Lower bounds from smaller clusters, for a negative biexciton with hole masses 10 and 3 and electron masses 1.5, 1 and 1 in a plane

Five point charges move in a continuous plane, with H = Σ pᵢ²/2mᵢ + Σᵢ<ⱼ qᵢqⱼ/rᵢⱼ and ħ = 1. Particles 1 to 5 have charges +1, +1, −1, −1, −1 and masses 10, 3, 1.5, 1, 1. E is the bottom of the spectrum, at zero total momentum, with identical particles symmetric in space. Labels such as 13 name groups of particles. Bound E by splitting H.

Bounds are rounded outwards (lower ones down, upper ones up). Gaps, and percentages of them, come from the printed numbers.

If H is split into pieces, E is at least the sum of their ground energies. An attraction −g/r with kinetic energy νk²/2, where the momentum k is conjugate to the separation, has the ground energy −2g²/ν. An isolated pair has ν = 1/mᵢ + 1/mⱼ:
attracting pairs | g | ν | energy alone
13 | 1 | 23/30 | −60/23
14, 15 | 1 | 1.1 | −20/11
23 | 1 | 1 | −2
24, 25 | 1 | 4/3 | −1.5

Drop the repulsions (12, 34, 35, 45) and divide each particle's kinetic energy equally among its attractions. Rounded down, the pairs get ν₁₃ = 11/30; ν₁₄ = ν₁₅ = 8/15; ν₂₃ = 4/9; ν₂₄ = ν₂₅ = 11/18, so E ≥ −2[1/(11/30) + 2 × 1/(8/15) + 1/(4/9) + 2 × 1/(11/18)] = −24.000. Better, particle 1 gives 0.55 to 13, 0.23 to 14 and 0.22 to 15; 2 gives 0.94 to 23, 0.03 to 24 and 0.03 to 25; 3 gives 0.69 to 13 and 0.31 to 23; 4 gives 0.49 to 14 and 0.51 to 24; 5 gives 0.49 to 15 and 0.51 to 25. Then ν₁₃ = 0.515; ν₁₄ = 0.513; ν₁₅ = 0.512; ν₂₃ = ν₂₄ = ν₂₅ = 0.52, and E ≥ −2[1/0.515 + 1/0.513 + 1/0.512 + 3 × 1/0.52] ≥ −23.227.

At zero total momentum p₁ can be eliminated, and any combination Σcₙpₙ with cⱼ − cᵢ = 1 (and c₁ = 0) is conjugate to the separation of i and j. A semidefinite program picks
k₁₃ = 0.326p₂ + p₃ + 0.172p₄ + 0.172p₅, ν₁₃ = 0.563
k₁₄ = 0.218p₂ + 0.109p₃ + p₄ + 0.115p₅, ν₁₄ = 0.707
k₁₅ = 0.218p₂ + 0.109p₃ + 0.115p₄ + p₅, ν₁₅ = 0.707
k₂₃ = −0.476p₂ + 0.524p₃ − 0.135p₄ − 0.135p₅, ν₂₃ = 0.638
k₂₄ = −0.325p₂ − 0.084p₃ + 0.675p₄ − 0.089p₅, ν₂₄ = 0.761
k₂₅ = −0.325p₂ − 0.084p₃ − 0.089p₄ + 0.675p₅, ν₂₅ = 0.761
To three decimals, Σνk² is 0.432p₂² + 0.766p₃² + 1.097p₄² + 1.097p₅² + 0.199p₂·p₃ + 0.199p₂·p₄ + 0.199p₂·p₅ + 0.2p₃·p₄ + 0.2p₃·p₅ + 0.199p₄·p₅, and twice the kinetic energy is 0.433p₂² + 0.767p₃² + 1.1p₄² + 1.1p₅² + 0.2p₂·p₃ + 0.2p₂·p₄ + 0.2p₂·p₅ + 0.2p₃·p₄ + 0.2p₃·p₅ + 0.2p₄·p₅. Unrounded, the latter minus the former is positive semidefinite. So E ≥ −2[1/0.563 + 2 × 1/0.707 + 1/0.638 + 2 × 1/0.761] ≥ −17.602.

A triple can also keep part of a repulsion. Each takes a positive part of the kinetic form, which fixes its three ν (rounded here, with their shares of the isolated values; the rest of each is spent in triples that lack that pair). Its energy is at least inf (hφ)/φ for its Hamiltonian h and any φ > 0 (Barta). Here log φ is a polynomial of 255 terms in compactified distances, and Bernstein expansions verify the infimum. With optimized shares:
134 (and likewise 135): potential −0.345/r₁₃ − 0.43/r₁₄ + 0.49/r₃₄, with ν₁₃ = 0.2181 (28%), ν₁₄ = 0.3388 (31%), ν₃₄ = 0.2241 (13%). Its pair 14 alone would have −1.091, and the triple is above −1.1122.
145: potential −0.38/r₁₄ − 0.38/r₁₅ + 0.47/r₄₅, with ν₁₄ = 0.3082 (28%), ν₁₅ = 0.3082 (28%), ν₄₅ = 0.3101 (16%). Its pair 14 alone would have −0.9371, and the triple is above −0.9519.
234 (and likewise 235): potential −0.33/r₂₃ − 0.4/r₂₄ + 0.51/r₃₄, with ν₂₃ = 0.2468 (25%), ν₂₄ = 0.3627 (27%), ν₃₄ = 0.0468 (2.8%). Its pair 24 alone would have −0.8823, and the triple is above −0.8956.
245: potential −0.4/r₂₄ − 0.4/r₂₅ + 0.53/r₄₅, with ν₂₄ = 0.3518 (26%), ν₂₅ = 0.3518 (26%), ν₄₅ = 0.1045 (5.2%). Its pair 24 alone would have −0.9096, and the triple is above −0.9217.
123: potential −0.31/r₁₃ − 0.34/r₂₃ + 0.48/r₁₂, with ν₁₃ = 0.2442 (32%), ν₂₃ = 0.2936 (29%), ν₁₂ = 0.0080 (1.8%). Its pair 23 alone would have −0.7875, and the triple is above −0.7931.
124 (and likewise 125): potential −0.19/r₁₄ − 0.2/r₂₄ + 0.26/r₁₂, with ν₁₄ = 0.2125 (19%), ν₂₄ = 0.2333 (17%), ν₁₂ = 0.0024 (0.55%). Its pair 24 alone would have −0.3429, and the triple is above −0.3773.
So E ≥ −2 × 1.1122 − 0.9519 − 2 × 0.8956 − 0.9217 − 0.7931 − 2 × 0.3773 ≥ −7.437.

From above, 300 correlated Gaussians give E ≤ −4.805, in ball arithmetic. Relative to that energy:
pieces | E ≥ | gap | seconds
pairs, equal shares | −24.000 | 399% | –
pairs, tuned shares | −23.227 | 383% | –
pairs, mixed momenta | −17.602 | 266% | 0.04
triples | −7.437 | 55% | 200
Thus −7.437 ≤ E ≤ −4.805, from the row for triples. Triples close 79% of the gap that pairs leave.

The rest is uncertified. The triples' own trial energies add up to −7.332, so up to about 4.0% of their gap comes from bounding them, and the rest from the splitting. With the repulsions dropped, the best triples would give about −16.5. In the Gaussian state the repulsion is 1.87 (12), 2.92 (34, 35) and 1.15 (45), or 46% of the pairs' gap of 12.797. Each triple's mean in that state exceeds its bound. The last column is the loss, relative to |E|, of the best splitting without that triple and its copies.
triple | mean | excess, over all copies | loss without it
134 (×2) | −0.8347 | 0.5550 | 23%
145 | −0.6388 | 0.3131 | 8.5%
234 (×2) | −0.5102 | 0.7708 | 21%
245 | −0.5958 | 0.3259 | 9.5%
123 | −0.5875 | 0.2056 | 15%
124 (×2) | −0.1466 | 0.4614 | 18%

The relaxations' optimal ⟨1/r⟩, beside the Gaussian state's:
pairs | coupling | pairs' optimum | triples' optimum | Gaussians
12 | +1 | dropped | 1.1 | 1.87
13 | −1 | 7.10 | 3.6 | 3.98
14, 15 | −1 | 5.66 | 2.8 | 2.22
23 | −1 | 6.27 | 3.0 | 2.82
24, 25 | −1 | 5.26 | 2.6 | 2.15
34, 35 | +1 | dropped | 0.48 | 1.46
45 | +1 | dropped | 0.47 | 1.15